Delsarte–Yudin and Cohn–Woo three-point bounds for 30 axes on ℝP⁶ with the long-range repulsion −r

N = 30 undirected axes in ℝ⁷ act as classical particles. Two at an angle θ have the distance r = sin θ. The energy E sums −r over all 435 pairs, and E₀ is its minimum.

Bounds are rounded outwards (lower ones down, upper ones up). The percentages that pairs and triples leave or close come from the printed bounds, and shares of the slack are rounded so that they add up.

With t = cos²θ, a pair has f(t) = −(1 − t)^(1/2). The zonal polynomials of ℝP⁶ are P₁ = (7t − 1)/6, P₂ = (33t² − 18t + 1)/16, P₃ = (143t³ − 143t² + 33t − 1)/32, P₄ = (4199t⁴ − 6188t³ + 2730t² − 364t + 7)/384, … By the addition theorem, each structure factor S_k = 1 + (1/15) Σ_pairs P_k(t) is a sum of squares. For h = Σ c_k P_k,
E = 450 c₀ − 15 h(1) + Σ_pairs (f − h) + 15 Σ_(k≥1) c_k S_k,
so E₀ ≥ 450 c₀ − 15 h(1) if h ≤ f and c₁, c₂, … ≥ 0.

Where should h touch f? The uniform moments are ⟨t^j⟩ = 1/7, 1/21, 5/231, … If S₁ to S_m vanished, a particle's 29 partners would have Σ t^j = 30⟨t^j⟩ − 1 = 23/7, 3/7, −27/77, … up to j = m. Rule m, the Gauss or Radau quadrature for these sums, puts w partners at each root t of a polynomial. As f's derivatives are nonnegative, its Hermite interpolant there is an h ≤ f. Each has c_k ≥ 0, and proves E₀ ≥ 15 Σ w f. The last column is the rule's own 1 + Σ w P_(m+1)(t), which no real configuration can make negative. All entries are calculated from the unrounded t and w.
m | polynomial | t (w) | f(t) | lower bound | S_(m+1)
1 | 203t − 23 | 0.113 (29) | −0.9416 | −409.617 | −0.12
2 | t(23t − 3) | 0 (3.81), 3/23 (25.19) | −1.000, −0.9325 | −409.4965 | 1.8
At m = 3, 11t² + 78t − 9 has a root outside (0, 1). Rule 2 has S₄ = 0.64, S₅ = 1.0, S₆ = 1.2, S₇ = 0.81, S₈ = 1.1, and nothing negative up to k = 14, so by duality those degrees add nothing.

For an explicit h of degree 2, round the nodes to 0, 0.1, 0.1 (doubled where h is tangent). Calculated unrounded and shown to 8 decimals, f's divided differences are
order 0: −1, −0.9486833, −0.9486833
order 1: 0.51316702, 0.52704628
order 2: 0.13879257
h = −1 + 0.51316702t + 0.13879257t(t − 0.1)
= −1 + 0.49928776t + 0.13879257t²
= −0.92206401 + 0.49285097 P₁ + 0.06729337 P₂.
Here f − h = t(t − 0.1)² f⁽³⁾(ξ)/6 ≥ 0, h(1) = −0.36191967 and E₀ ≥ −409.501.

Could real particles follow rule 2? Call its shells A, B. The polynomials ℓ_a = Σ ℓ_ak P_k that are 1 on shell a and 0 on the others are −0.0952 − 6.5714 P₁, 1.0952 + 6.5714 P₁. Sums of their products would be uniform averages, so a pair in shell c, at t, would carry 30 Σ ℓ_ak ℓ_bk P_k(t)/n_k − ℓ_a(1)δ_bc − ℓ_b(1)δ_ac triangles with the other sides a and b, where n_k = 1, 27 counts harmonics. The table uses the unrounded t and ℓ.
ab on c | Gram determinant (best signs) | count
AA on A | 1 | 5.608
AB on A | 0.87 | −2.799
BB on A | 0.739 | 27.989
AA on B | 0.87 | −0.423
AB on B | 0.739 | 4.233
BB on B | 0.703 | 19.958
The count is negative for AB on A and AA on B.

For three distinct particles x, y, z let u = x·y, v = x·z, p = y·z − uv and q = (1 − u²)(1 − v²). The zonal polynomials of the azimuths about x become Q₀ = 1, Q₁ = p, Q₂ = (6p² − q)/5, Q₃ = (8p³ − 3pq)/5, Q₄ = (80p⁴ − 48p²q + 3q²)/35, Q₅ = (24p⁵ − 20p³q + 3pq²)/7, … Averaged over triples, for i, j of the parity of k, M_k[i, j] = 28⟨u^i v^j Q_k⟩ + ⟨u^(i+j) (1 − u²)^k⟩ is positive semidefinite, by the same addition theorem, and the Gram determinant requires q ≥ p². A semidefinite program adds this up to total degree D, and interval arithmetic verifies its bound (D = 24 lost precision and is left out).
D | moments | nearest shells t (w) with w > 0.06, uncertified | lower bound | seconds
8 | 14 | 0 (3.7), 0.13 (25.2) | −409.4954 | 0.2
12 | 33 | 0.03 (6.5), 0.12 (5.5), 0.14 (17) | −409.4928 | 0.2
16 | 63 | 0 (1.5), 0.06 (8.1), 0.14 (19.4) | no gain | 1.5
20 | 107 | 0 (1.5), 0.06 (8), 0.14 (19.4) | no gain | 2.6

The best of 1000 numerical descents has, numerically, 6 kinds of site (9 + 6 + 6 + 6 + 2 + 1), with t from 0.007 to 0.273. Its verified energy gives −409.4928 ≤ E₀ ≤ −409.4568. Random positions average −400.369, so the correlation energy (the amount that the upper bound saves) is 9.088. Pairs alone leave 0.44% of the correlation energy. Triples close 2.8% of that at D = 8, 9.3% at D = 12, 9.3% at D = 16 and 9.3% at D = 20, leaving 0.40%.

At D = 12 the gain over pairs (uncertified) falls to 7% without M₁, 17% without M₂ and under 1% without M₃. It stays above 95% without any one of q ≥ p², M₀, M₄ and M₅. These tests don't cover the other constraints. At D = 16, S₁ to S₄ are 0, 0.00054, 1.8, 0.61 in the relaxed optimum (where 0 means under 10⁻⁴) and 6.3×10⁻⁵, 0.028, 1.8, 0.60 in the trial. On the trial, the certificate's slack comes from M₃ (31%), M₂ (25%), M₄ (18%), penalized triangles (13%) and smaller terms (13%). No pair's slack can exceed the gap, so interval bounds on it show that a ground state has every r ≥ 0.27.